A one-dimensional mixture of two Bose gases and one Fermi gas with contact repulsion

Spinless particles fill an infinite line, with ħ = 1, total density 1 and pair potentials λc δ(x − x′). We bound the ground-state energy per particle, E, at λ = 0.02, 0.2, 0.5 and 2.

Species | Density | Mass | c with A | c with B | c with C
A (boson) | 0.4 | 1 | 2 | 2 | 2
B (boson) | 0.2 | 2 | 2 | 8 | 7
C (fermion) | 0.4 | 2 | 2 | 7 | –

Bounds on E and e(γ) are rounded outwards (lower ones down, upper ones up). Gaps come from the printed numbers.

A Lieb–Liniger gas of density n, inverse mass μ and coupling g has the energy density μn³e(γ)/2, with γ = g/(μn). Here e rises from γ at weak coupling to π²/3, and is enclosed from its integral equation, at the unrounded γ. The lowest state of any symmetry is bosonic, so this is a lower bound for any set of species that share μ and g. Split H into such pieces, where the μ's of those that hold a species add to at most its 1/mass, and the g's of those that hold a pair to at most its λc. The pieces' energies add to a lower bound. Like fermions never meet, so their coupling counts as ∞.

λ | Piece | n | μ | g | γ | e(γ) ≥ | Energy
0.02 | ABC | 1 | 0.03 | 0.04 | 1.33 | 0.7923 | 0.01188
0.02 | BC | 0.6 | 0.031 | 0.1 | 5.38 | 1.828 | 0.00612
0.02 | B | 0.2 | 0.439 | 0.02 | 0.228 | 0.1849 | 0.00032
0.02 | C | 0.4 | 0.439 | ∞ | ∞ | 3.289 | 0.04620
So E ≥ 0.0645.
0.2 | ABC | 1 | 0.26 | 0.4 | 1.54 | 0.8778 | 0.1141
0.2 | BC | 0.6 | 0.24 | 1 | 6.94 | 2.036 | 0.0528
So E ≥ 0.166. Unused coupling: BB 0.2.
0.5 | ABC | 1 | 0.35 | 1 | 2.86 | 1.313 | 0.2298
0.5 | BC | 0.6 | 0.15 | 2.5 | 27.8 | 2.865 | 0.0464
So E ≥ 0.276. Unused coupling: BB 0.5.
2 | ABC | 1 | 0.5 | 3.9 | 7.80 | 2.126 | 0.5315
2 | A | 0.4 | 0.5 | 0.1 | 0.500 | 0.3659 | 0.0059
So E ≥ 0.537. Unused coupling: AB 0.1, AC 0.1, BB 12.1, BC 10.1.

From above, a group of species shares one Lieb–Liniger wavefunction, with μ averaged over its particles and g over its pairs. Groups that overlap are independent, and add the mean field λc n n′ for each two of their species. Separate domains divide the line; n is then the density inside one, and its energy is weighted by its share.

λ | Group | Domain (share) | n | μ | g | γ | e(γ) ≤ | Energy
0.02 | A | 1 (1) | 0.4 | 1 | 0.04 | 0.100 | 0.08724 | 0.00279
0.02 | B | 1 (1) | 0.2 | 0.5 | 0.16 | 1.60 | 0.9024 | 0.00180
0.02 | C | 1 (1) | 0.4 | 0.5 | ∞ | ∞ | 3.290 | 0.05264
Mean field adds 0.02080, so E ≤ 0.0781.
0.2 | A | 1 (0.77) | 40/77 | 1 | 0.4 | 0.770 | 0.5211 | 0.0281
0.2 | C | 1 (0.77) | 40/77 | 0.5 | ∞ | ∞ | 3.290 | 0.0888
0.2 | B | 2 (0.23) | 20/23 | 0.5 | 1.6 | 3.68 | 1.517 | 0.0574
Mean field adds 0.0831, so E ≤ 0.258.
0.5 | A | 1 (0.77) | 40/77 | 1 | 1 | 1.93 | 1.024 | 0.0553
0.5 | C | 1 (0.77) | 40/77 | 0.5 | ∞ | ∞ | 3.290 | 0.0888
0.5 | B | 2 (0.23) | 20/23 | 0.5 | 4 | 9.20 | 2.251 | 0.0851
Mean field adds 0.2078, so E ≤ 0.437.
2 | A | 1 (0.37) | 40/37 | 1 | 4 | 3.70 | 1.521 | 0.3555
2 | B | 2 (0.2) | 1 | 0.5 | 16 | 32.0 | 2.916 | 0.1458
2 | C | 3 (0.43) | 40/43 | 0.5 | ∞ | ∞ | 3.290 | 0.2847
So E ≤ 0.786.

Method | λ = 0.02 | λ = 0.2 | λ = 0.5 | λ = 2
E ≥, pieces of one species (0.02 s per λ) | 0.0572 | 0.078 | 0.097 | 0.133
E ≥, pieces of up to two species (0.05 s) | 0.0621 | 0.133 | 0.199 | 0.346
E ≥, pieces of up to three species (0.06 s) | 0.0645 | 0.166 | 0.276 | 0.537
E ≤, all independent | 0.0781 | 0.287 | 0.618 | 2.214
E ≤, one group | 1.1515 | 1.152 | 1.152 | 1.152
E ≤, all apart | 0.1385 | 0.345 | 0.499 | 0.786
E ≤, best grouping | 0.0781 | 0.258 | 0.437 | 0.786
best gap/upper bound | 17% | 36% | 37% | 32%